Spin conditions in density-matrix bounds: HOSi⁻ with Si–O–H at 75°, (6e, 6o)

The model geometry is Cs, with these bond lengths in Å: Si–O 1.77; O–H 0.96. Angle: H–O–Si 104°. From there the angle Si–O–H is set to 75°. H is the Coulomb Hamiltonian of 6 electrons in the 6 natural orbitals of a CASSCF/cc-pVDZ solution, averaged equally over ³A″ and ¹A′, with 9 inner orbitals (7 a′, 2 a″) kept full. This finite model is defined by its integrals in double precision, and its lower bounds say nothing about the continuum.

Orbitals (Cs labels; main atomic weights):
1 (a′): σ(Si–O); O 2p 71%, Si 3p 17%
2 (a′): σ(O–H); O 2p 70%, H 1s 23%
3 (a′): Si 3p
4 (a″): Si 3pπ
5 (a′): σ*(O–H); H 1s 55%, O 2p 23%, non-valence 14%
6 (a′): σ*(Si–O); Si 3p 42%, O 2p 13%, non-valence 34%

The determinant Φ with occupations |221100⟩ and unpaired spins up lies at −364.3119 hartree. E is H's lowest triplet eigenvalue, in millihartree (mEh) from there, and −E will be called the correlation energy. How much does each way of imposing the spin tighten the lower bound, and can the bounds order the triplet and the singlet of this H?

Energy bounds are rounded outwards (lower ones down, upper ones up). The gaps and percentages that follow come from the printed numbers.

⟨H⟩ is linear in the one- and two-electron density matrices (the moments), so its minimum under conditions that every state obeys is a lower bound, here certified in interval arithmetic. The minimizing moments are called the optimum. With annihilators a, occupations n = a†a and their total N, ⟨B†B⟩ ≥ 0 for any linear combination B of monomials aa (D), a†a† (Q) or a†a (G). For aaa (T1) or a†aa (T2), the three-electron terms cancel in ⟨B†B + BB†⟩ ≥ 0. T2′ is ⟨B†B + CC†⟩ ≥ 0, where C is of type a†aa and B adds single annihilators to it.

Full CI (99 ³A″ functions) gives a state Ψ with the leading weights |221100⟩ 0.977, |201120⟩ 0.0058, |111111⟩ 0.0055, |021102⟩ 0.0051, |111102⟩ 0.0013, |111120⟩ 0.0011 and occupations 1.978, 1.976, 1.000, 1.000, 0.023, 0.022. Ψ proves E ≤ −53.386 and is numerically exact, so a lower bound's gap to that is its own slack. The lowest singlet (¹A′, led by |222000⟩ 0.728, |220200⟩ 0.249) is at most −20.187, the lowest quintet (⁵A″, led by |121101⟩ 0.468, |211101⟩ 0.335) is at most 666.8 and the lowest septet (⁷A″, led by |111111⟩ 1.00) is at most 1454.8.

With only ⟨X(N − 6)⟩ = 0, for X = 1 or a†a, every spin is admitted. ⟨X(S_z − 1)⟩ = 0 admits every S ≥ 1. ⟨S²⟩ = 2 on spin-averaged moments admits mixtures, such as 2/3 singlet and 1/3 quintet (2/3×0 + 1/3×6 = 2). Those trial states give 2/3×(−20.187) + 1/3×666.8 ≈ 208.8, which is above E, so this mixture does no harm. One can also fix ⟨S²⟩ together with any S_z of the triplet. In the top component, S_z = 1, which is Ψ's and has 4 ↑ and 2 ↓ electrons, ⟨S₋S₊⟩ = 2 − 1×2 = 0, so ⟨XS₊⟩ = 0 as well.

Lower bounds on E, with gaps over the correlation energy (– was not run):
imposed | moments | DQG | DQG+T1 | DQG+T1+T2′ | seconds | ⟨S²⟩ at DQG
no spin | 237 | −56.91 (6.6%) | −54.311 (1.7%) | −53.562 (0.33%) | 0.05/0.09/0.5 | 1.98
S², averaged | 237 | −56.89 (6.6%) | −54.176 (1.5%) | −53.561 (0.33%) | 0.05/0.1/0.5 | 2.00
S_z = 1 alone | 578 | −54.734 (2.5%) | −53.841 (0.85%) | – | 0.3/0.5 | 2.00
S², S_z = 0 | 578 | −56.51 (5.9%) | −54.104 (1.3%) | – | 0.2/0.4 | 2.00
S², S_z = 1, S₊ | 578 | −54.671 (2.4%) | −53.840 (0.85%) | −53.486 (0.19%) | 0.3/0.4/2.8 | 2.00

The top component closes 63% of the averaged DQG gap. In a true triplet, the projection theorem gives that component's n↑, n↓ = n/2 ± 1/2 ⟨s·S⟩ for an orbital with occupation n and spin s. At the DQG optima (uncertified):
orbital | n↑, n↓ in Ψ | top component | averaged n | averaged ⟨s·S⟩ | implied n↑, n↓
1 | 0.989, 0.989 | 0.989, 0.988 | 1.976 | 0.001 | 0.989, 0.988
2 | 0.989, 0.987 | 0.988, 0.987 | 1.974 | 0.002 | 0.988, 0.986
3 | 0.999, 0.002 | 0.998, 0.002 | 1.001 | 0.982 | 0.992, 0.010
4 | 1.000, 0.000 | 1.000, 0.000 | 1.000 | 1.016 | 1.008, −0.008
5 | 0.012, 0.011 | 0.013, 0.012 | 0.025 | −0.006 | 0.010, 0.016
6 | 0.011, 0.011 | 0.012, 0.011 | 0.024 | 0.005 | 0.015, 0.010
No triplet has n₄↑ = 1.008 or n₄↓ = −0.008.

Even in the top component, the DQG optimum violates T1, for example on orbitals 1 [σ(Si–O)], 2 [σ(O–H)], 5 [σ*(O–H)] and 6 [σ*(Si–O)]. Take B₁ = a₅↓a₂↑a₁↑ and B₂ = a₆↑a₁↓a₁↑ (braces are anticommutators).
rounded mean of | Ψ | DQG
{B₁†, B₁} = n₁↑n₂↑n₅↓ + (1−n₁↑)(1−n₂↑)(1−n₅↓) = 1 − n₁↑ − n₂↑ − n₅↓ + n₁↑n₂↑ + n₁↑n₅↓ + n₂↑n₅↓ | 0.00254 | 0.00246
{B₂†, B₂} = n₁↑n₁↓n₆↑ + (1−n₁↑)(1−n₁↓)(1−n₆↑) | 0.00134 | 0.00081
{B₁†, B₂} = [n₁↑ + (1−n₁↑)]a†₂↑a†₅↓a₆↑a₁↓ = a†₂↑a†₅↓a₆↑a₁↓ | −0.00123 | −0.00192
In the last column the cross term's size exceeds the Cauchy–Schwarz limit √(0.00246×0.00081) = 0.00141. For B = B₁ + B₂, ⟨B†B + BB†⟩ = 0.00246 + 0.00081 − 2×0.00192 = −0.00057, against 0.00142 in Ψ. Alone, this 2×2 block gives E ≥ −54.659, closing 0.9% of the gap.

There too, the DQG optimum violates T2, for example on orbitals 1 [σ(Si–O)], 2 [σ(O–H)], 5 [σ*(O–H)] and 6 [σ*(Si–O)]. Take B₁ = a†₂↓a₅↑a₁↑, B₂ = a†₁↓a₅↑a₁↑ and B₃ = a†₂↓a₆↑a₁↑.
rounded mean of | Ψ | DQG
{B₁†, B₁} = n₁↑(1−n₂↓)n₅↑ + (1−n₁↑)n₂↓(1−n₅↑) = n₂↓ − n₁↑n₂↓ + n₁↑n₅↑ − n₂↓n₅↑ | 0.0123 | 0.0122
{B₂†, B₂} = n₁↑(1−n₁↓)n₅↑ + (1−n₁↑)n₁↓(1−n₅↑) | 0.0053 | 0.0052
{B₃†, B₃} = n₁↑(1−n₂↓)n₆↑ + (1−n₁↑)n₂↓(1−n₆↑) | 0.0013 | 0.0009
{B₁†, B₂} = −[n₁↑n₅↑ − (1−n₁↑)(1−n₅↑)]a†₁↓a₂↓ = (1 − n₁↑ − n₅↑)a†₁↓a₂↓ | 0.0024 | 0.0028
{B₁†, B₃} = [n₁↑(1−n₂↓) − (1−n₁↑)n₂↓]a†₅↑a₆↑ = (n₁↑ − n₂↓)a†₅↑a₆↑ | 0.0029 | 0.0030
{B₂†, B₃} = −[n₁↑ + (1−n₁↑)]a†₂↓a†₅↑a₆↑a₁↓ = −a†₂↓a†₅↑a₆↑a₁↓ | −0.0008 | −0.0013
For B = B₁ − B₂ − 3B₃, the last column gives ⟨B†B + BB†⟩ = 0.0122 + 0.0052 + 9×0.0009 − 2×0.0028 − 6×0.0030 − 6×0.0013 = −0.0059, against 0.0023 in Ψ. Alone, this 3×3 block gives E ≥ −54.653, closing 1.4% of the gap.

With averaged moments, the DQG optimum violates T1, for example on orbitals 2 [σ(O–H)], 3 [Si 3p] and 5 [σ*(O–H)]. For B = a₅↑a₃↑a₂↑, {B†, B} = n₂↑n₃↑n₅↑ + (1−n₂↑)(1−n₃↑)(1−n₅↑) = 1 − n₂↑ − n₃↑ − n₅↑ + n₂↑n₃↑ + n₂↑n₅↑ + n₃↑n₅↑ has the mean 0.001 in the averaged Ψ, but −0.004 in that optimum.

The singlet is bounded with averaged moments and ⟨S²⟩ = 0. With the top component's bounds and the two trial energies, that encloses its height above the triplet.
conditions | singlet ≥ | at least | at most
DQG | −23.01 | −23.01 − (−53.386) = 30.376 | −20.187 − (−54.671) = 34.484
DQG+T1 | −21.146 | −21.146 − (−53.386) = 32.240 | −20.187 − (−53.840) = 33.653
DQG+T1+T2′ | −20.368 | −20.368 − (−53.386) = 33.018 | −20.187 − (−53.486) = 33.299
DQG proves that the triplet is the lower of the two in these orbitals, and the last rung pins the splitting to a width of 0.281, or 0.85% of the trial energies' difference.